Weighted clusters for the transverse-field Ising ferromagnet on the rhombus-decorated trellis lattice, J = (−1, −0.3, −0.2), h = 1.5

Spins 1/2 with Pauli matrices X, Y, Z sit on the infinite trellis lattice with every bond replaced by two paths of two bonds. Its 2D cell has twelve sites (A1, A2, B1 to B4, C1 to C4, D1, D2), and B1(1,0) is B1 shifted by (1,0) cells. Each cell's 20 bonds form three symmetry classes:
class 1, J₁ = −1: A1–B1, A1–B1(1,0), A1–B2, A1–B2(−1,0), A2–B3, A2–B3(1,0), A2–B4, A2–B4(1,0) (making one-dimensional strands)
class 2, J₂ = −0.3: A1–C1, A1–C2, A1–C3, A1–C4(1,0), A2–C1(−1,0), A2–C2, A2–C3, A2–C4 (making one-dimensional strands)
class 3, J₃ = −0.2: A1–D1(0,1), A1–D2(0,1), A2–D1, A2–D2 (making squares)
H = Σ J ZᵢZⱼ − h Σ Xᵢ counts each bond once, with h = 1.5. Bound the ground-state energy per site, e.

Bounds are rounded outwards (lower ones down, upper ones up). Gaps and percentages come from the printed numbers.

Let z₁, z₂, z₃ be the means of ⟨ZZ⟩ over each class and x(A), x(B), x(C), x(D) those of ⟨X⟩ over each letter's sites. Then e = −(2/3)z₁ − 0.2 z₂ − (1/15)z₃ − 0.25 x(A) − 0.5 x(B) − 0.5 x(C) − 0.25 x(D). A site's X term anticommutes with its half of its bonds, of norm 2.8 at an A site, 1 at a B site, 0.3 at a C site and 0.2 at a D site. Their squares add, so e ≥ −(1/6)√(1.5² + 2.8²) − (1/3)√(1.5² + 1²) − (1/3)√(1.5² + 0.3²) − (1/6)√(1.5² + 0.2²) ≥ −1.8925.

Any state bounds e from above. These repeat a unit along the given cell vectors, perhaps with commuting or disjoint gates on top, so that interval arithmetic can evaluate them on the infinite lattice.
optimized unit | repeated by | e ≤
twelve unentangled spins | (1,0) (0,1) | −1.6795
twelve spins with 20 commuting gates exp(−iθSᶻSᶻ), one a bond, in local axes | (1,0) (0,1) | −1.6851
two 11-site and two 1-site clusters | (2,0) (1,−1) | −1.6836
one 12-site cluster joined by two 4-site gates | (1,0) (0,1) | −1.6859

For Anderson's cluster bound, spread one cell's total couplings, −8 for z₁, −2.4 for z₂, −0.8 for z₃, −3 for x(A), −6 for x(B), −6 for x(C) and −3 for x(D), over the matching terms in a cluster, to make an operator W. Averaged over its symmetry copies, ⟨W⟩ = 12e in the ground state, so e ≥ λ/12 for its lowest eigenvalue λ. The weights can be tuned, and other terms added with weights that cancel over equivalent places, since neither changes that average. These are five of 36 clusters tried with tuned weights, each the best trade-off of bound and simplicity in its size range, except IV, picked as a weaker contrast:
I, a class-1 bond with four of its ten neighbours: A1, B1, B2(−1,0), A1(−1,0), C2, D2(0,1)
II, a class-1 bond with six of its ten neighbours: A1, B1, B2(−1,0), A1(−1,0), C2, D2(0,1), C3, B1(1,0)
III, a class-1 bond with nine of its ten neighbours: A1, B1, B2(−1,0), A1(−1,0), C2, D2(0,1), C1, C3, B1(1,0), D1(0,1), B2
IV, D1 with its two neighbours and eight further sites: D1, A2, A1(0,−1), B4, B2(0,−1), B4(1,0), B2(−1,−1), C3, C4, C3(0,−1), C4(1,−1)
V, A1 with its ten neighbours and two further sites: A1, D1(0,1), D2(0,1), B1, B2, B1(1,0), B2(−1,0), A1(1,0), A1(−1,0), C1, C2, C3, C4(1,0)

The table has certified lower bounds on e, with the number of free weights in brackets. The gap is from a row's best bound to the best trial state's energy, relative to that energy's magnitude, 1.6859.
cluster | sites | bonds by class | equal weights | tuned weights | added pair terms | added three-site terms | gap | seconds
I | 6 | 4+1+1 | −1.7234 | −1.7200 (5) | −1.7199 (11) | −1.7199 (29) | 2.0% | 0.2
II | 8 | 5+2+1 | −1.7234 | −1.7076 (9) | −1.7074 (31) | −1.7074 (115) | 1.3% | 1
III | 11 | 6+3+2 | −1.7199 | −1.6989 (15) | −1.6988 (103) | not run | 0.77% | 6
IV | 11 | 4+4+2 | −1.7456 | none free | none free | none free | 3.5% | 0.2
V | 13 | 8+4+2 | −1.7094 | −1.6938 (2) | −1.6938 (4) | not run | 0.47% | 7
On V, tuned weights close 66% of the gap from −1.7094 and added pair terms none. The 8 sites of II beat the 11 of IV by 0.0382.

Number the sites of II from 1 to 8. Each row's terms share its weight evenly.
for | terms | equal weight | mean in a ground state of that W | tuned weight
z₁ | 1–2 | −1.6 | 0.657 | −2.5
z₁ | 1–3 | −1.6 | 0.657 | −2.5
z₁ | 1–8 | −1.6 | 0.518 | −1.8
z₁ | 2–4 | −1.6 | 0.629 | −0.6
z₁ | 3–4 | −1.6 | 0.629 | −0.6
z₂ | 1–5 | −1.2 | 0.317 | −1.2
z₂ | 1–7 | −1.2 | 0.317 | −1.2
z₃ | 1–6 | −0.8 | 0.218 | −0.8
x(A) | 1 | −1.5 | 0.526 | −3
x(A) | 4 | −1.5 | 0.655 | 0
x(B) | 2 | −2 | 0.682 | −2.4
x(B) | 3 | −2 | 0.682 | −2.4
x(B) | 8 | −2 | 0.848 | −1.2
x(C) | 5 | −3 | 0.947 | −3
x(C) | 7 | −3 | 0.947 | −3
x(D) | 6 | −3 | 0.975 | −3
Equal weights let z₁ be 0.518 on 1–8 but 0.657 on the equivalent 1–3. Tuning gives these two terms the weights −1.8 and −2.5, and both means become 0.623 in a mixture of the tuned W's lowest states. With these rounded weights, interval Cholesky factorization proves W ≥ −20.4905, so e ≥ −1.7076.

The best lower bound is the table's entry for V with tuned weights, whose certificate isn't printed. So −1.6938 ≤ e ≤ −1.6859, which is 0.0064 to 0.0143 below the unentangled state's −1.6795. Quantum Monte Carlo on 864 sites at temperature 1/10 gives an uncertified −1.6856 ± 0.0003, which is 0.0003 above the upper bound, but within its error of it.
uncertified mean | optimum of cluster V | best trial state | difference × coefficient in e
z₁ | 0.6467 | 0.6891 | −0.0283
z₂ | 0.2888 | 0.3085 | −0.0039
z₃ | 0.1990 | 0.2086 | −0.0006
x(A) | 0.5012 | 0.4345 | 0.0167
x(B) | 0.6940 | 0.6561 | 0.0190
x(C) | 0.9502 | 0.9420 | 0.0041
x(D) | 0.9767 | 0.9730 | 0.0009
The last column adds up to 0.0079, which is cluster V's gap.

Retuning cluster III, without added terms, at other values of h gives these bounds, beside some of its uncertified means:
h | e ≥ | x(A) | x(B) | x(C) | x(D)
0 | −0.9334 | 0.00 | 0.00 | 0.00 | 0.00
0.5 | −1.0585 | 0.10 | 0.24 | 0.64 | 0.78
1 | −1.3354 | 0.26 | 0.48 | 0.87 | 0.93
2 | −2.1289 | 0.74 | 0.86 | 0.98 | 0.99
2.5 | −2.5940 | 0.86 | 0.93 | 0.99 | 1.00
3.5 | −3.5616 | 0.94 | 0.97 | 1.00 | 1.00
Used as a trial state at another h, the original ground state has energy e + (−(1/6)x(A) − (1/3)x(B) − (1/3)x(C) − (1/6)x(D))(h − 1.5), which can't be below that row's bound. Since e ≤ −1.6859, h = 2 gives (1/6)x(A) + (1/3)x(B) + (1/3)x(C) + (1/6)x(D) ≤ (−2.1289 + 1.6859)/(−0.5) ≤ 0.886 and h = 1 gives (1/6)x(A) + (1/3)x(B) + (1/3)x(C) + (1/6)x(D) ≥ (−1.3354 + 1.6859)/0.5 ≥ 0.701.